Lower bounds from smaller clusters, for t d p̄ π⁻

Four point charges move in continuous three-dimensional space, with H = Σ pᵢ²/2mᵢ + Σᵢ<ⱼ qᵢqⱼ/rᵢⱼ and ħ = 1. Particles 1 to 4 are t, d, p̄, π⁻, with charges +1, +1, −1, −1 and masses 26.58, 17.75, 8.88, 1.321 in muon masses, so that energies are in muonic hartree. Only Coulomb forces act, and nothing decays. E is the bottom of the spectrum, at zero total momentum. Labels such as 13 name groups of particles. Bound E by splitting H.

Bounds are rounded outwards (lower ones down, upper ones up), with the hydrogen molecules' inverse masses rounded down. Gaps, and percentages of them, come from the printed numbers.

If H is split into pieces, E is at least the sum of their ground energies. An attraction −g/r with kinetic energy νk²/2, where the momentum k is conjugate to the separation, has the ground energy −g²/(2ν). An isolated pair has ν = 1/mᵢ + 1/mⱼ:
attracting pairs | g | ν | energy alone
13 | 1 | 1/26.58 + 1/8.88 | −3.328
14 | 1 | 1/26.58 + 1/1.321 | −0.6292
23 | 1 | 1/17.75 + 1/8.88 | −2.959
24 | 1 | 1/17.75 + 1/1.321 | −0.6147

Drop the repulsions (12, 34) and divide each particle's kinetic energy equally among its attractions. Rounded down, the pairs get ν₁₃ = 0.07511; ν₁₄ = 0.3973; ν₂₃ = 0.08447; ν₂₄ = 0.4066, so E ≥ −½[1/0.07511 + 1/0.3973 + 1/0.08447 + 1/0.4066] ≥ −15.065. Better, particle 1 gives all to 13; 2 gives all to 23; 3 gives 0.58 to 13 and 0.42 to 23; 4 gives 0.5 to 14 and 0.5 to 24. Then ν₁₃ = 0.1029; ν₁₄ = ν₂₄ = 0.3785; ν₂₃ = 0.1036, and E ≥ −½[1/0.1029 + 2 × 1/0.3785 + 1/0.1036] ≥ −12.328.

At zero total momentum p₁ can be eliminated, and any combination Σcₙpₙ with cⱼ − cᵢ = 1 (and c₁ = 0) is conjugate to the separation of i and j. A semidefinite program picks
k₁₃ = 0.541p₂ + p₃ + 0.333p₄, ν₁₃ = 0.1286
k₁₄ = 0.056p₂ + 0.032p₃ + p₄, ν₁₄ = 0.412
k₂₃ = −0.615p₂ + 0.385p₃ − 0.202p₄, ν₂₃ = 0.1404
k₂₄ = −0.067p₂ − 0.02p₃ + 0.933p₄, ν₂₄ = 0.415
To three decimals, Σνk² is 0.094p₂² + 0.15p₃² + 0.793p₄² + 0.075p₂·p₃ + 0.075p₂·p₄ + 0.075p₃·p₄, and twice the kinetic energy is 0.094p₂² + 0.15p₃² + 0.795p₄² + 0.075p₂·p₃ + 0.075p₂·p₄ + 0.075p₃·p₄. Unrounded, the latter minus the former is positive semidefinite. So E ≥ −½[1/0.1286 + 1/0.412 + 1/0.1404 + 1/0.415] ≥ −9.868.

A triple can also keep part of a repulsion. Each takes a positive part of the kinetic form, which fixes its three ν (rounded here, with their shares of the isolated values; the rest of each is spent in triples that lack that pair). Its energy is at least inf (hφ)/φ for its Hamiltonian h and any φ > 0 (Barta). Here log φ is a polynomial of 255 terms in compactified distances, and Bernstein expansions verify the infimum. With optimized shares:
134: potential −0.26/r₁₃ − 0.74/r₁₄ + 0.59/r₃₄, with ν₁₃ = 0.04018 (27%), ν₁₄ = 0.30262 (38%), ν₃₄ = 0.19213 (22%). Its pair 14 alone would have −0.9048, and the triple is above −0.9142.
234: potential −0.2/r₂₃ − 0.63/r₂₄ + 0.41/r₃₄, with ν₂₃ = 0.03982 (24%), ν₂₄ = 0.31571 (39%), ν₃₄ = 0.18645 (21%). Its pair 24 alone would have −0.6286, and the triple is above −0.6357.
123: potential −0.74/r₁₃ − 0.8/r₂₃ + 0.89/r₁₂, with ν₁₃ = 0.1096 (73%), ν₂₃ = 0.1281 (76%), ν₁₂ = 0.0174 (19%). Its pair 13 alone would have −2.498, and the triple is above −2.5198.
124: potential −0.26/r₁₄ − 0.37/r₂₄ + 0.11/r₁₂, with ν₁₄ = 0.3040 (38%), ν₂₄ = 0.3162 (39%), ν₁₂ = 0.0001 (0.11%). Its pair 24 alone would have −0.2165, and the triple is above −0.3625.
So E ≥ −0.9142 − 0.6357 − 2.5198 − 0.3625 ≥ −4.433.

Alternatively, keep all six forces. At each distance R of its nuclei, a hydrogen molecule's electrons lie above the clamped curve W(R), which includes 1/R and is bounded below separately. Let −ε(s) be the resulting lower bound on the nuclear motion sk²/2 + W, so that ε(0) = 1.1746. Let 3 and 4 play the molecule's electrons, with an inverse mass of at least a = 0.1126, and keep only the relative motion of 1 and 2, whose inverse masses, rounded down, add up to ν = 0.09395. Scaling gives s = ν/a ≥ 0.83, and E ≥ −ε/a = −1.0118/0.1126 ≥ −8.986. Better, give a share θ of the whole potential to this molecule, with a = 0.1126, and the rest to a second, of opposite charges, in which 1 and 2 play the electrons, with inverse mass b = 0.03762. What is left lets the nuclei vibrate with s = (0.09395 − 2b)/a ≥ 0.16 and (0.8696 − 2a)/b ≥ 17. So E ≥ −1.0707θ²/a − 1.0118(1 − θ)²/b, whose maximum, near θ = 0.739, is at least −7.026. The value ε = 1.0118 isn't set by the well, but is all that is proved about W beyond R = 170.

From above, 200 correlated Gaussians give E ≤ −4.011, in ball arithmetic. Relative to that energy:
pieces | E ≥ | gap | seconds
pairs, equal shares | −15.065 | 276% | –
pairs, tuned shares | −12.328 | 207% | –
pairs, mixed momenta | −9.868 | 146% | 0.04
triples | −4.433 | 11% | 92
one hydrogen molecule | −8.986 | 124% | –
two hydrogen molecules | −7.026 | 75% | –
Thus −4.433 ≤ E ≤ −4.011, from the row for triples. Triples close 93% of the gap that pairs leave.

The rest is uncertified. The triples' own trial energies add up to −4.383, so up to about 12% of their gap comes from bounding them, and the rest from the splitting. With the repulsions dropped, the best triples would give about −9.56. In the Gaussian state the repulsion is 1.94 (12) and 1.02 (34), or 51% of the pairs' gap of 5.857. Each triple's mean in that state exceeds its bound. The last column is the loss, relative to |E|, of the best splitting without that triple and its copies.
triple | mean | excess, over all copies | loss without it
134 | −0.7946 | 0.1196 | 14%
234 | −0.4987 | 0.1370 | 10%
123 | −2.4513 | 0.0685 | 79%
124 | −0.2674 | 0.0951 | 3.8%

The relaxations' optimal ⟨1/r⟩, beside the Gaussian state's:
pairs | coupling | pairs' optimum | triples' optimum | Gaussians
12 | +1 | dropped | 1.2 | 1.94
13 | −1 | 7.78 | 4.7 | 5.69
14 | −1 | 2.43 | 1.3 | 1.07
23 | −1 | 7.12 | 3.2 | 3.01
24 | −1 | 2.41 | 1.4 | 1.21
34 | +1 | dropped | 0.59 | 1.02